Certifying the spin gap of an acyclic C₁₁H₁₃ cation in the Hubbard model

The neutral parent is C₁₁H₁₃, with the SMILES [CH2]C=C(C=C)C=CC(=C)C=C. Its 11 carbons, numbered in that order, have one π orbital each, and the 10 bonds are 1–2–3–4–5, 6–7–8–9, 10–11, 3–6 and 8–10. The Hamiltonian is H = −t Σ hᵢⱼ + U Σ nᵢ↑nᵢ↓, where hᵢⱼ = Σσ (c†ᵢσ cⱼσ + h.c.) hops along a bond. Here t = 1 and U = 2, so energies are in units of t.

For 10 π electrons in this finite lattice model, E(S) is the lowest energy with total spin S. Which spin lies lowest, and by how much?

Bounds are rounded outwards (lower ones down, upper ones up). Gaps and percentages come from the rounded numbers.

The Hückel levels are ±2.092, ±1.809, ±1 (twice), ±0.591 and 0, so 10 free electrons close a shell below a gap of 0.591. Atom by atom, the frontier orbitals are (0.23, 0.13, −0.15, 0.13, 0.23, −0.35, −0.06, 0.32, 0.54, −0.29, −0.49) at −0.591 and (0.45, 0, −0.45, 0, 0.45, 0, 0.45, 0, −0.45, 0, 0) at 0. The table has the first four of the six possible spins.

S | multiplets | free electrons | E(S) ≤ (Lanczos vector)
0 | 60,984 | −12.98 | −9.291
1 | 98,010 | −12.39 | −8.888
2 | 45,375 | −10.80 | −7.846
3 | 8,470 | −8.80 | −6.577

The trial states suggest Δ = E(1) − E(0) ≈ 0.403, but a positive lower bound on Δ needs a lower bound on E(1) above −9.291. We minimize ⟨H⟩ over moments for which ⟨A†B⟩ is a positive semidefinite matrix, and verify the dual solution in interval arithmetic. The sector enters as ⟨A†Z⟩ = 0 for Z = Σnᵢ − 10 and the total Sᶻ − S and S⁺, which annihilate a multiplet's top state. Moments are averaged over the symmetry (1↔5, 2↔4). Rung 0 draws A and B from 1, cᵢσ, nᵢ, nᵢ↑nᵢ↓, cᵢ↑cᵢ↓ and the spins Sᵢ, and each later rung adds a family, all together with adjoints, spin-rotated images and i ↔ j.

rung | added | moments | seconds | E(0) ≥ | E(1) ≥ | Δ ≥ | Δ ≤
0 | – | 289 and 528 | 0.5 | −12.985 | −12.394 | −3.103 | 4.097
1 | nᵢ↓cᵢ↑ on the 11 atoms | 404 and 758 | 0.7 | −9.781 | −9.454 | −0.163 | 0.893
2 | Sᶻᵢcⱼ↑ + S⁻ᵢcⱼ↓ on the 10 bonds | 758 and 1491 | 2.8 | −9.504 | −9.120 | 0.171 | 0.616
3 | Sᶻᵢcₖ↑ + S⁻ᵢcₖ↓ on the 11 pairs i, k two bonds apart | 1348 and 2799 | 13 | −9.418 | −9.063 | 0.228 | 0.530
4 | nᵢcⱼ↑ on the 10 bonds | 2053 and 4246 | 45 | −9.391 | −9.015 | 0.276 | 0.503

Rung 2 is the first to prove Δ > 0, and the last bracket is 56% as wide as the expected gap. For the other spins, rung 1 without the condition on S⁺ gives E(S) ≥ −8.528 for all S ≥ 2. So the ground state is a singlet, and these bounds put every other spin at least 0.276 higher. The differences of each rung's two lower bounds, 0.327, 0.384, 0.355 and 0.376 from rung 1 on, are only estimates. At rung 2, a rotation-invariant mixture with only ⟨S²⟩ ≥ 2 has 758 moments and gives E(1) ≥ −9.504, a loss of 0.384. Keeping Sᶻ = 1 but dropping the condition on S⁺ gives −9.120, with no loss at these digits.

Some uncertified moments at rung 4, beside the symmetry-averaged trial states', are:

moment | S = 0, optimum | S = 0, trial | S = 1, optimum | S = 1, trial
⟨Sᶻ₁⟩ | 0.000 | 0.000 | 0.137 | 0.152
⟨Sᶻ₂⟩ | 0.000 | 0.000 | −0.012 | −0.034
⟨Sᶻ₃⟩ | 0.000 | 0.000 | 0.093 | 0.121
⟨Sᶻ₆⟩ | 0.000 | 0.000 | 0.072 | 0.055
⟨Sᶻ₇⟩ | 0.000 | 0.000 | 0.099 | 0.106
⟨Sᶻ₈⟩ | 0.000 | 0.000 | 0.026 | 0.024
⟨Sᶻ₉⟩ | 0.000 | 0.000 | 0.321 | 0.339
⟨Sᶻ₁₀⟩ | 0.000 | 0.000 | 0.013 | 0.002
⟨h₁₂⟩ | 1.536 | 1.568 | 1.460 | 1.504
⟨h₂₃⟩ | 0.945 | 0.915 | 0.973 | 0.944
⟨h₃₆⟩ | 1.072 | 1.086 | 1.003 | 1.006
⟨h₆₇⟩ | 1.316 | 1.343 | 1.209 | 1.243
⟨h₇₈⟩ | 0.962 | 0.930 | 1.046 | 1.062
⟨h₈₉⟩ | 1.332 | 1.401 | 0.992 | 0.980
⟨h₈,₁₀⟩ | 0.820 | 0.764 | 0.983 | 0.947
⟨h₁₀,₁₁⟩ | 1.618 | 1.657 | 1.435 | 1.483
electrons per orbital at −1.000 | 1.899 | 1.906 | 1.863 | 1.899
electrons per orbital at −0.591 | 1.751 | 1.848 | 1.068 | 0.993
electrons per orbital at 0.000 | 0.221 | 0.097 | 0.887 | 0.961
electrons per orbital at 0.591 | 0.110 | 0.111 | 0.190 | 0.104

For other values of U the first rungs give these lower bounds on Δ.

U | E(0) ≤ | E(1) ≤ | difference | rung 1 | rung 2
1 | −10.918 | −10.440 | 0.478 | 0.272 | 0.400
4 | −7.082 | −6.782 | 0.300 | −0.816 | −0.207
8 | −4.989 | −4.802 | 0.187 | −1.383 | −0.538
16 | −3.609 | −3.508 | 0.101 | −1.673 | −0.681